Josephson array at offset charge 1/2 on the square–octagon lattice: moment bootstrap

On the infinite square–octagon lattice (the 4.8.8 tiling, whose squares are joined by link bonds), each site has a phase θ and an integer charge n = −i∂/∂θ. A site has 2 square bonds and 1 link bond. With ν = n − 1/2 and θ_ij = θ_i − θ_j,
H = ½ Σ ν_i² − (2/3) Σ_square cos θ_ij − (1/6) Σ_link cos θ_ij.
Bound the ground-state energy per site, e.

Bounds and proved ranges are rounded outwards (lower ends down, upper ends up). Gaps come from the rounded bounds.

A first lower bound is an uncertainty relation. Let C + iS = (2/3) Σ_square exp i(θ − θ_j) + (1/6) exp i(θ − θ_link) around a site, so that C² + S² ≤ 9/4. For A = ν − i(1/2)S, A†A ≥ 0 reads ν² ≥ ½C − ¼S². A site's energy is at least ½ν² − ½C ≥ (1/8)C² − ¼C − 9/32, so e ≥ −13/32. Using instead ν² ≥ 1/4 and C ≤ 3/2 gives −5/8.

Trial states give the upper bounds −0.1970 from a mean-field product with ⟨n⟩ = 0.50 and |⟨exp iθ⟩| = 0.74; −0.2353 from a product of clusters of 4 sites.

The bootstrap works with the moments of a large periodic lattice's ground state, which stays a ground state when averaged over the space group, complex conjugation, the global phase and (θ, ν) → (−θ, −ν). Let 1 be a neighbour of site 0 across a square bond and 2 be a neighbour across a link bond, with a prime for another such neighbour, and average over the choices. Products are Weyl-ordered. Then
e = ½⟨ν²⟩ − (2/3)⟨cos(θ₀ − θ₁)⟩ − (1/12)⟨cos(θ₀ − θ₂)⟩.
Minimizing this under constraints that the ground state obeys gives a lower bound. For any operators O, the matrix ⟨O†O′⟩ is positive (positivity), and ⟨[H, O]⟩ = 0 (stationarity). As no O can lower the energy, the matrix G(O, O′) = ½⟨O†[H, O′] + O′†[H, O]⟩ is positive too (stability). For example,
⟨[H, ν₀ exp i(θ₀ − θ₁)]⟩ = −1/3 − (1/3)⟨cos(θ₁ − θ₁′)⟩ − (1/12)⟨cos(θ₁ − θ₂)⟩ − ⟨ν₀ν₁ cos(θ₀ − θ₁)⟩ + ⟨ν₀² cos(θ₀ − θ₁)⟩ + (1/3)⟨cos(2θ₀ − 2θ₁)⟩ + (1/3)⟨cos(2θ₀ − θ₁ − θ₁′)⟩ + (1/12)⟨cos(2θ₀ − θ₁ − θ₂)⟩ = 0
⟨[H, ν₀ exp i(θ₀ − θ₂)]⟩ = −1/12 − (2/3)⟨cos(θ₁ − θ₂)⟩ − ⟨ν₀ν₂ cos(θ₀ − θ₂)⟩ + ⟨ν₀² cos(θ₀ − θ₂)⟩ + (1/12)⟨cos(2θ₀ − 2θ₂)⟩ + (2/3)⟨cos(2θ₀ − θ₁ − θ₂)⟩ = 0
G(ν, ν) = (2/3)⟨cos(θ₀ − θ₁)⟩ + (1/12)⟨cos(θ₀ − θ₂)⟩
G(exp(iθ), exp(iθ)) = 1/2
G(ν exp(iθ), ν exp(iθ)) = 1/8 + (3/2)⟨ν²⟩ + (2/3)⟨cos(θ₀ − θ₁)⟩ + (1/12)⟨cos(θ₀ − θ₂)⟩
G(exp(iθ), ν exp(iθ)) = 1/4 + ⟨ν²⟩

The first rung is positivity for the operators 1, ν₀, and ν_j and exp ±iθ_0j for the 3 neighbours j of site 0. Later rungs add stationarity and stability, which grow with the moments in use, and these groups of operators (not counting any that the first rung has):
phases (28 operators): exp iθ within four steps
far (43 operators): ν and exp iθ_ij on bonds with an end within two steps
two-step (16 operators): exp iθ_ik for two-step paths ijk that contain site 0
doubles (24 operators): exp 2iθ_ij on bonds at site 0, and exp ±i(θ_ji + θ_jk) for paths ijk that contain site 0
kicks (20 operators): exp iθ_i times 1, ν_i, ν_j or exp iθ_ij on the same bonds
currents (12 operators): ν_i exp ±iθ_ij there
integers: ⟨O†N(N − 1)O′⟩ is positive for phase factors O, as N = n₀ or n₀ + n_j is a whole number
Each dual certificate is checked in interval arithmetic. Its residual is controlled by a priori bounds from ⟨ν²⟩ ≤ 1.8, which holds because e is at most the energy of n = 0.

Each row keeps the earlier constraints. Where there was a choice, the first column shows the gap that each candidate would leave, and the best was taken. Gaps to −0.2353 are relative to the best trial state's gain over the state n = 0, which is 1/8 + 0.2353 = 0.3603.
gap if added | added | moments | largest matrix | e ≥ | gap | seconds (other candidates excluded)
– | first rung | 13 | 11 | −0.3526 | 33% | 0.01
phases 33%, far 28%, two-step 26%, doubles 19%, kicks 18%, currents 18%, integers 33%, stationarity 33%, stability 33% | kicks | 40 | 20 | −0.2993 | 18% | 0.03
phases 14%, far 15%, two-step 16%, doubles 18%, currents 18%, integers 18%, stationarity 17%, stability 17% | phases | 117 | 44 | −0.2870 | 14% | 0.05
far 14%, two-step 14%, doubles 14%, currents 14%, integers 14%, stationarity 14%, stability 14% | far | 194 | 54 | −0.2847 | 14% | 0.1
two-step 13%, doubles 13%, currents 13%, integers 14%, stationarity 13%, stability 13% | stability | 549 | 54 | −0.2814 | 13% | 0.4
two-step 13%, doubles 12%, currents 9.9%, integers 12%, stationarity 12% | currents | 549 | 66 | −0.2710 | 9.9% | 0.4
two-step 9.7%, doubles 8.6%, integers 9.2%, stationarity 9.5% | doubles | 861 | 90 | −0.2662 | 8.6% | 0.9
two-step 8.4%, integers 7.9%, stationarity 8.3% | integers | 870 | 90 | −0.2639 | 7.9% | 1
two-step 7.5%, stationarity 7.7% | two-step | 1003 | 106 | −0.2625 | 7.5% | 2
– | stationarity | 1003 | 106 | −0.2619 | 7.4% | 3
The last rung has 137 stationarity equations. Its gap is 9.3% without currents, 8.6% without far, 8.4% without doubles, 8.1% without integers, 8.1% without stability, 7.7% without two-step, 7.5% without stationarity and still 7.4% without kicks or without phases.

Some optimal moments of the first and last rungs follow. They are uncertified, and quantities at an optimum use their unrounded values. Extremizing a moment on the last rung, with the energy held below the best trial state's, proves a range for it. A dash marks a first-rung moment that isn't in e.
moment | first rung | last rung | proved range
⟨ν²⟩ | 0.28 | 0.42 | 0.36 to 0.53
⟨cos(θ₀ − θ₁)⟩ | 0.66 | 0.64 | 0.56 to 0.68
⟨cos(θ₀ − θ₂)⟩ | 0.62 | 0.51 | 0.05 to 0.63
⟨ν₀ν₁⟩ | – | −0.14 | −0.20 to −0.05
⟨cos(2θ₀ − 2θ₁)⟩ | – | 0.173 | 0.130 to 0.207
At the last optimum, G(exp(iθ), ν exp(iθ))² ≤ G(exp(iθ), exp(iθ)) G(ν exp(iθ), ν exp(iθ)) reads 0.665² ≤ 0.500 × 1.22. In all, −0.2619 ≤ e ≤ −0.2353. Fitted to the last rung's moments, the operator A ≈ ν₀ − 0.56i Σ_square sin θ_0j − 0.25i Σ_link sin θ_0j + 0.09i Σ_square sin 2θ_0j + 0.034i Σ_link sin 2θ_0j has ⟨A†A⟩ = 0.024 before rounding, against 0.42 for its first term alone, so its square is a nearly tight constraint.

With kicks, phases, far, stability and currents added, at other Josephson couplings:
factor | e ≥ | trial state's e | ⟨ν²⟩
1/4 | −0.018 | 0.057 | 0.008 to 0.31
1/2 | −0.076 | −0.028 | 0.02 to 0.40
2 | −0.781 | −0.754 | 0.50 to 0.77
4 | −1.947 | −1.900 | 0.82 to 1.10